Frustrating spins 1/2 and 5/2 on a 10-site fragment of the face-centred cubic lattice

Sites 1…9 have spin s = 1/2; site 10 has spin s = 5/2. H = Σ J Sᵢ·Sⱼ over 24 bonds:
J = 4 on 1–3, 2–3, 3–4, 3–5
J = 1 on 3–6, 3–7, 3–8, 3–9, 6–10, 7–10, 8–10, 9–10
J = x on 1–6, 1–7, 2–6, 2–8, 4–7, 4–9, 5–8, 5–9, 6–7, 6–8, 7–9, 8–9
As x rises from 0, bound the first point x* at which the ground state's total spin changes.

Bounds are rounded outwards (lower ones down, upper ones up), and the intercepts and slopes of the states' lines are rounded up. Percentages come from the printed bounds.

Write H = A + xB. For x ≤ 0, Lieb–Mattis applies to the sublattices {1,2,4…9} and {3,10}, of spins 8×1/2 = 4 and 1/2 + 5/2 = 3, so S = 1. Let E be the lowest energy with S = 1, and F that of the other 7 sectors. Certified diagonalization (<0.1 s) gives, at x = 0:
S | multiplets | energy ≥ | slope ⟨B⟩ ≤
0 | 27 | −11.532 | 1.840
1 | 83 | −13.531 | 2.514
2 | 126 | −13.114 | 1.645
3 | 126 | −11.791 | 1.804
4 | 84 | −9.462 | 2.147
The 3 sectors left out have energy ≥ −6.120.

Split B into solvable pieces, with S(…) summing spins:
  0.5 S(1,6,7)² ≥ 0.5×(1/2)×(3/2) = 0.375; likewise S(2,6,8)², S(4,7,9)² and S(5,8,9)²
Subtract the squares' s(s+1) terms, 6×0.75 = 4.5. So B ≥ 4×0.375 − 4.5 = −3. By Weyl, F ≥ −13.114 − 3x while E's state at x = 0 gives E ≤ −13.53 + 2.514x, so x* ≥ 0.416/5.514 ≥ 0.0754.

E and F are concave, so they lie above their chords and below their states' lines ⟨A⟩ + x⟨B⟩. The spin holds while one of E's lines is under F's chords, and has changed once one of F's lines is under E's chords. A coarse scan first finds the spin changed at x = 0.5, so start there.
x = 0.5: E ≥ −12.438 with line −13.278 + 1.682x, and F ≥ −12.725 (S = 2) with line −12.656 − 0.137x.
  −13.53 + 2.514x minus F's chord is −0.416 at 0 and 0.452 at 0.5, so x* ≥ 0.5×0.416/0.868 ≥ 0.23.
  −12.656 − 0.137x minus E's chord is 0.875 at 0 and −0.2865 at 0.5, so x* ≤ 0.5×0.875/1.1615 ≤ 0.38.
x = 0.3: E ≥ −12.825 with line −13.468 + 2.147x, and F ≥ −12.768 (S = 2) with line −12.945 + 0.592x.
  [0, 0.3] is safe: at worst, at 0.3, −12.823 < −12.768.
  −13.468 + 2.147x minus F's chord is −0.0559 at 0.3 and 0.3305 at 0.5, so x* ≥ 0.3 + 0.2×0.0559/0.3864 ≥ 0.328.
  −12.945 + 0.592x minus E's chord is 0.0576 at 0.3 and −0.211 at 0.5, so x* ≤ 0.3 + 0.2×0.0576/0.2686 ≤ 0.343.
x = 0.35: E ≥ −12.7193 with line −13.4368 + 2.0503x, and F ≥ −12.7432 (S = 2) with line −12.8819 + 0.3966x.
  −13.4368 + 2.0503x minus F's chord is −0.05371 at 0.3 and 0.024005 at 0.35, so x* ≥ 0.3 + 0.05×0.05371/0.077715 ≥ 0.3345.
  −12.8819 + 0.3966x minus E's chord is 0.06208 at 0.3 and −0.02379 at 0.35, so x* ≤ 0.3 + 0.05×0.06208/0.08587 ≤ 0.3362.
x = 0.335: E ≥ −12.7503 with line −13.4472 + 2.0806x, and F ≥ −12.7496 (S = 2) with line −12.9018 + 0.4546x.
  [0.3, 0.335] is safe: at worst, at 0.335, −12.7501 < −12.7496.
  −13.4472 + 2.0806x minus F's chord is −0.000599 at 0.335 and 0.02421 at 0.35, so x* ≥ 0.335 + 0.015×0.000599/0.024809 ≥ 0.3353.
  −12.9018 + 0.4546x minus E's chord is 0.000791 at 0.335 and −0.02339 at 0.35, so x* ≤ 0.335 + 0.015×0.000791/0.024181 ≤ 0.3355.

So 0.3353 ≤ x* ≤ 0.3355. The width is 0.060% of the lower end, and Weyl's bound reached 22% of that end. To first order in x, S = 2 would cross at (−13.114 + 13.531)/(2.514 − 1.645) ≈ 0.480. Classical spins start to cant near 0.400. Further diagonalization finds a ground state with S = 2 at x = 0.337, 0.5, 1, 1.5, 2, 3, 5 and 10.